24 + 2 unequal charges on the sphere S² with the Gaussian core exp(−3r²)

26 classical particles lie on the unit sphere in ℝ³: 24 of kind A with charge q = 1 and 2 of kind B with charge q = 2. A pair at chord distance r has the energy qq′ times exp(−3r²). Enclose the lowest total energy E₀.

Bounds are rounded outwards (lower ones down, upper ones up). Unless stated otherwise, gaps come from the printed bounds, and shares of the gap are rounded so that they add up.

With t = x·y = 1 − r²/2, two unit charges have f(t) = exp(6t − 6). The zonal polynomials of S² are P₁ = t, P₂ = (3t² − 1)/2, P₃ = (5t³ − 3t)/2, P₄ = (35t⁴ − 30t² + 3)/8, … By the addition theorem, Σ_ij z_i z_j P_k(t_ij) ≥ 0 for any weights z.

First take z = q. Then any h = Σ c_k P_k ≤ f with c₁, c₂, … ≥ 0 gives E₀ ≥ [784c₀ − 32h(1)]/2, as Σq = 28 and Σq² = 32. That is the Delsarte–Yudin problem for M = 49/2 ≈ 24.5 equal particles. If their low multipoles vanished, a particle's partners would have Σ t^j = M⟨t^j⟩ − 1, with the uniform average ⟨t^j⟩, that is −1, 7.1667, −1, 3.9, −1, 2.5, … The best h of degree m touches f at the nodes t of their Gauss or Radau rule, with weights w, and proves 16 Σ w f. The table skips some m, and uses the unrounded t and w.
m | t (w) | f(t) | lower bound
1 | −0.043 (23.5) | 0.001920 | 0.7
2 | −1 (5.84), 0.274 (17.66) | 6.144×10⁻⁶, 0.01284 | 3.6
3 | −0.599 (11.62), 0.502 (11.88) | 6.797×10⁻⁵, 0.05034 | 9.58
4 | −1 (2.56), −0.332 (11.83), 0.602 (9.11) | 6.144×10⁻⁶, 0.0003381, 0.09199 | 13.47
5 | −0.792 (6.29), −0.073 (10.17), 0.671 (7.04) | 2.143×10⁻⁵, 0.001601, 0.1390 | 15.90
7 | −0.888 (3.45), −0.455 (6.83), 0.157 (7.67), 0.716 (5.55) | 1.202×10⁻⁵, 0.0001617, 0.006357, 0.1814 | 16.904

A single h touches f at the same t for all pairs, whatever their charges. Instead give pairs of the kinds a and b their own h_ab = c_ab + Σ G_k[a, b] P_k ≤ f. If the matrices G_k are positive semidefinite, each multipole term T_k = ½ Σ_ij q_i q_j G_k[a_i, a_j] P_k(t_ij) is nonnegative, and E is a constant plus Σ_pairs qq′(f − h_ab) + Σ T_k. A certificate of degree 4, checked in interval arithmetic, is
h_AA = 0.057 + 0.1556 P₁ + 0.1685 P₂ + 0.1241 P₃ + 0.0542 P₄
h_AB = 0.05287 + 0.136 P₁ + 0.1434 P₂ + 0.0983 P₃ + 0.038 P₄
h_BB = 0.04733 + 0.1189 P₁ + 0.1221 P₂ + 0.0779 P₃ + 0.0267 P₄
The G_k pass an exact positivity test, with determinants 4.8×10⁻⁶, 1.0×10⁻⁵, 4.5×10⁻⁶, 3.1×10⁻⁶. The constant is qq′c_ab for each pair, less ½q² Σ_k G_k[a, a] for each particle:
E₀ ≥ 276 × 0.057 + 96 × 0.05287 + 4 × 0.04733 − 12 × 0.5024 − 4 × 0.3456 = 13.58564.

Semidefinite programs give the best certificates. The middle columns are the dual optimum's nearest shell with at least 0.05 partners, as t (partners), and are uncertified.
degree | A around A | A around B | B around B | lower bound | seconds
1 | −0.034 (23) | −0.063 (24) | −0.093 (1) | 0.7 | 0.08
2 | 0.286 (17.33) | 0.245 (17.66) | 0.204 (1) | 3.6 | 0.1
4 | 0.621 (8.98) | 0.549 (8.67) | 0.486 (1) | 13.62 | 0.2
6 | 0.73 (5.76) | 0.602 (6.6) | 0.535 (1) | 16.913 | 0.3
9 | 0.75 (5.01) | 0.631 (5.71) | 0.566 (1) | 17.2239 | 0.4
15 | 0.753 (4.87) | 0.629 (5.74) | 0.566 (1) | 17.2324 | 0.8
24 | 0.753 (4.87) | 0.629 (5.74) | 0.566 (1) | 17.2325 | 1.4

The best of 800 numerical descents (point group C1) has its nearest pairs in these ranges (up to four in a row).
pairs | t (partners) | energy of all such pairs
A around A | 0.8 to −0.97 (23) | 14.35692
A around B | 0.68 to 0.58 (5.5), 0.2 to 0.14 (2), 0.07 to −0.03 (5), −0.11 (0.5) | 2.64269
B around B | 0.56 (1) | 0.28184
So 17.2325 ≤ E₀ ≤ 17.2815. Relative to the correlation energy (the 14.05 saved over random positions), the gap is 2.7% with a single h of degree 7, and with matrices 118% at degree 1, 97% at 2, 26% at 4, 2.6% at 6, 0.41% at 9, 0.35% at 15 and 0.35% at 24.

From unrounded values, the last gap comes from T₈ (21%), f − h on AB pairs (19%), f − h on AA pairs (18%), T₇ (7%) and other terms, each no larger (35% in all). In the degree-24 certificate, the top eigenvectors of G₁, G₂, …, times the charges, weight a B 1.75, 1.69, 1.59, 1.39, 1.07, 0.48, −0.38, −2.28 times as much as an A, against the charge ratio 2.